Lehmann's bounds on two ¹Σ⁺ levels of BeLiHe⁷⁺ (line with spacings R and 2R, R = 0.8 bohr)

Two electrons move in the continuum around fixed nuclei: Be, Li and He lie on a line in that order, with spacings R and 2R, where R = 0.8. In atomic units Ĥ = h₁ + h₂ + 1/r₁₂, with h = −∇²/2 − 4/r_Be − 3/r_Li − 2/r_He. Energies omit the nuclear repulsion, 12/0.8 + 6/1.6 + 8/2.4 ≈ 22.083. The point group is C∞v, of whose rotations about the z axis only multiples of 45° are used to sort the states. In the sector ¹Σ⁺ (totally symmetric), the levels are E₀ ≤ E₁ ≤ …, with each multiplet counted once. Enclose the lowest few together.

Energy bounds are rounded outwards (lower ones and ρ down, upper ones up), and certified gaps are rounded up. The height above E₀ and its percentage come from the printed bounds.

The states of h below −2 are counted by the eigenvalues above 1 of its Birman–Schwinger kernel. Expanding that in 1950 Sturmians, with a bound on the rest, shows that eigenvalue number 29 is at most 0.979, so there are only 28: 10×σ + 5×π + 3×δ + φ. Gaussian orbitals |i⟩ approximate those, and 2×π + 4×σ more allow for correlation. Bounds on their residuals prove h ≥ Σ eᵢ|i⟩⟨i| − 2(1 − P), where P projects on all 36. These are the main ones used below, with their radius about the centre of charge, their mean inverse distance from each kind of centre (which shows where they sit) and their e:

orbital | √⟨r²⟩ | ⟨1/r_Be⟩ | ⟨1/r_Li⟩ | ⟨1/r_He⟩ | e
1σ | 0.788 | 3.56 | 1.71 | 0.45 | −12.993
2σ | 0.656 | 1.89 | 2.90 | 0.59 | −9.413
3σ | 1.50 | 0.56 | 0.86 | 1.81 | −5.714
4σ | 1.5 | 1.08 | 0.82 | 0.58 | −4.783
5σ | 1.6 | 0.99 | 1.01 | 0.48 | −3.926
6σ | 1.7 | 0.83 | 0.91 | 1.07 | −3.680

Without repulsion a configuration has its bare energy, the sum of its e. A state with an electron outside P is only known to lie above −12.993 − 2 = −14.993, a ceiling on every bound from these orbitals. Bazley's projection restores part of the repulsion: by Cauchy–Schwarz, 1/r₁₂ is at least the operator that is (Q r₁₂ Q)⁻¹ on a set Q of configurations and 0 elsewhere, so that replacement lowers every level.

Alone in Q, a configuration is lifted by 1/⟨r₁₂⟩, which is less than its true ⟨1/r₁₂⟩, while the others stay at their bare energies. The lowest few are:

sector | configuration | bare | ⟨r₁₂⟩ | bare + 1/⟨r₁₂⟩ | ⟨1/r₁₂⟩
¹Σ⁺ | (1σ)² | −12.993 − 12.993 = −25.986 | 0.6059 | −24.34 | 2.25
¹Σ⁺ | 1σ 2σ | −12.993 − 9.413 = −22.406 | 0.7099 | −21.00 | 2.00
¹Σ⁺ | (2σ)² | −9.413 − 9.413 = −18.826 | 0.7976 | −17.57 | 1.80
¹Σ⁺ | 1σ 3σ | −12.993 − 5.714 = −18.707 | 1.984 | −18.20 | 0.627
¹Σ⁺ | 1σ 4σ | −12.993 − 4.783 = −17.776 | 1.381 | −17.05 | 1.01
¹Σ⁺ | 1σ 5σ | −12.993 − 3.926 = −16.919 | 1.362 | −16.18 | 0.990
¹Σ⁺ | 1σ 6σ | −12.993 − 3.680 = −16.673 | 1.835 | −16.13 | 0.799

That projection supplies a ρ ≤ Eₙ. Take the lowest n Ritz functions ψ of K correlated Gaussians, with upper bounds λ and residuals r = (Ĥ − λ)ψ. If their matrix of (Ĥ − x)(Ĥ − ρ) has k negative eigenvalues, then at least k levels lie between x and ρ, so Eₙ₋ₖ > x. That is Lehmann's bound. Even with half its kinetic energy, h is certified to stay above −24. So with T the electrons' kinetic energy and any s > 0, Ĥ + c ≥ (T + s)/2 for c = 48 + s/2. Dividing the product by Ĥ + c gives a weighted bound, in which (ρ + c)μ takes the place of ‖r‖² when x is near λ, for a certified μ ≥ 2⟨r|(T + s)⁻¹|r⟩. For comparison, "one by one" estimates the gap from applying that to single functions from the top down, each taking as its ρ the better of the result for the level above and Bazley's bound on it.

¹Σ⁺ has 14·15/2 (σ⊗σ) + 7·8/2 (π⊗π) + 3·4/2 (δ⊗δ) + 1·2/2 (φ⊗φ) = 140 configurations. With Q made from the lowest orbitals:

orbitals | size of Q | E₀ ≥ | E₁ ≥ | E₂ ≥
1 | 1 | −24.336 | −22.406 | −18.826
2 | 3 | −24.259 | −20.901 | −18.707
4 | 4 | −24.249 | −20.900 | −18.707
5 | 7 | −24.246 | −20.879 | −18.178
7 | 16 | −24.208 | −20.865 | −18.168
12 | 25 | −24.196 | −20.819 | −18.149
18 | 47 | −24.182 | −20.812 | −18.145
28 | 77 | −24.178 | −20.800 | −18.142
32 | 106 | −24.147 | −20.747 | −18.133
36 | 140 | −24.044 | −20.646 | −18.124

Take n = 2, ρ = −18.124, s = 10 and c = 53. In brackets is each Ritz value's gap to its weighted lower bound, with both rounded outwards:

K | λ₀ | λ₁ | seconds
8 | −23.739 (2.664) | −20.237 (5.057) | 0.2
16 | −23.864 (0.498) | −20.414 (1.622) | 0.5
32 | −23.892 (0.109) | −20.463 (0.385) | 0.9
64 | −23.899 (0.016) | −20.475 (0.061) | 2.5
128 | −23.8999 (0.0016) | −20.4767 (0.0062) | 7.8
256 | −23.90002 (0.00014) | −20.47689 (0.00057) | 29

At K = 256, the certified gaps compare with the estimates from the matrix's diagonal alone:

level | ‖r‖²/(ρ − λ) | unweighted gap | μ(ρ + c)/(ρ − λ) | weighted gap | one by one
E₀ | 1.74/5.77602 ≈ 0.30 | 0.31 | 2.11×10⁻⁵·34.876/5.77602 ≈ 0.00013 | 0.00014 | 0.00020
E₁ | 1.80/2.35289 ≈ 0.77 | 0.77 | 3.80×10⁻⁵·34.876/2.35289 ≈ 0.00056 | 0.00057 | 0.00056

level | leading configurations (uncertified) | best enclosure | height above E₀
E₀ | (1σ)² 97% | [−23.90016, −23.90002] | —
E₁ | 1σ 2σ 95% | [−20.47746, −20.47689] | [3.42256, 3.42327] (±0.010%)